Extended Bose–Hubbard model on the honeycomb lattice at filling 1

Each site of the infinite honeycomb lattice holds any number of bosons, n = b†b. A site has 3 neighbours.
H = −Σ_⟨ij⟩ K_ij + 5 Σ_⟨ij⟩ n_i n_j + Σ u_i, with K_ij = b_i†b_j + h.c. and u = 6n(n − 1).
Bound e, the lowest energy per site at mean density ⟨n⟩ = 1.

Bounds and percentage ranges are rounded outwards (lower ends down, upper ends up). Gaps and other percentages come from the printed numbers.

Anderson's bound writes H as a sum of overlapping cluster Hamiltonians h, each at least its lowest level. A chemical potential handles the density: replacing u by v = u − 10.4n shifts e by −10.4. Each h conserves N = Σ n, so small N can be diagonalized (levels at or near the minimum are rounded down, to certified floors). For the tail of large N, h is bounded by a sum of one-site floors, since ±K_ij ≤ n_i + n_j, and n_i n_j ≥ 0.
A bond has h = −K₁₂ + 5n₁n₂ + (1/3)(v₁ + v₂). On |1, 1⟩, |2, 0⟩ (symmetrized) it is [−29/15, −2; −2, −44/15]. For N = 0…5 the lowest levels are 0, −4.467, −4.4949, −0.132, 8.519, 21.269. For whole n the floor is 2n² − (97/15)n ≥ 5n − 16.4 on each end, so h ≥ 5N − 32.8, which is at least −2.8 from N = 6 on. So e ≥ 10.4 + 3/2 × (−4.4949) ≥ 3.657.

Trial states bound e from above. The best Gutzwiller product of one-site states that was found has n = 2 on 1 of 2 sites, and n = 0 on 1 of 2 sites. On-site energy 6, neighbours' interaction 0 and hopping 0 give, allowing 0.001 for rounding errors, e ≤ 6.001. Products of clusters of 2 sites, holding 1/3 of the bonds, give 5.923. Those of 4 sites, holding 1/2 of the bonds, give 5.883.

In the table, a cluster's bonds first have equal weights within a class, each with its share of its ends. Then each u, n, K_ij and n_i n_j gets its own weight. The chemical potential is optimized for every entry. Sectors up to the listed N are certified one by one, on symmetric states, which hold the lowest level by Perron–Frobenius. A star is all the bonds at one site. A double star is a bond and every bond that touches it. Gaps from the reweighted bounds to 5.883 are relative to T = 0.239, the size of the hopping energy in the cluster product.
clusters | sites | N ≤ | states in the largest sector | e ≥ (equal) | e ≥ (reweighted) | gap | seconds
bonds | 2 | 24 | 13 | 3.657 | 3.657 | 931% | 0.06
stars | 4 | 19 | 314 | 5.539 | 5.575 | 129% | 0.7
double stars | 6 | 28 | 34644 | 5.560 | 5.648 | 98% | 20
hexagons | 6 | 22 | 6916 | 5.454 | 5.454 | 179% | 2

Once averaged over the lattice's symmetries, a state has the same ⟨n⟩, ⟨u⟩ and ⟨K⟩ throughout each class, and reweighting exploits that. The optimum of the equally weighted double stars has these uncertified averages:
part | averages | its best share of the class's u or K
α: 2 sites of degree 3 | ⟨n⟩ = 1.00, ⟨u⟩ = 5.28 | 0.74
β: 4 sites of degree 1 | ⟨n⟩ = 1.00, ⟨u⟩ = 5.56 | 0.26
1 bond α–α | ⟨K⟩ = 0.49 | 0.21
4 bonds α–β | ⟨K⟩ = 0.77 | 0.79
After reweighting, ⟨u⟩ = 5.44 on sites and ⟨K⟩ = 0.66 on bonds. Leaving the weights of n, of u or of the bonds unoptimized gives 5.626, 5.636 or 5.573. With all weights free, also making equivalent sites agree on every P(n) up to n = 4 gives 5.654. At the reweighted optimum (5.648) the 6-site cluster has N = 6, and P(n) ≈ 0.445, 0.119, 0.428, 0.008, <0.001, … on a site of degree 3, against 0.491, 0.018, 0.491, <0.001, … in the cluster product. Thus 5.654 ≤ e ≤ 5.883, and the Gutzwiller bound is too high by 49% to 146% of T.

With the hopping scaled by s, using reweighted stars:
s | e ≥ | Gutzwiller e ≤ | its largest |⟨b⟩|
1/4 | 5.976 | 6.001 | 0
1/2 | 5.902 | 6.001 | 0
3/4 | 5.774 | 6.001 | 0
5/4 | 5.265 | 6.001 | 0
3/2 | 4.778 | 5.940 | 0.81
2 | 3.535 | 5.206 | 1.04
As e is concave in s, the true hopping energy at s = 1 is at least (4.778 − 5.883)/0.5 = −2.21 and at most (5.883 − 5.976)/0.75 = −0.124.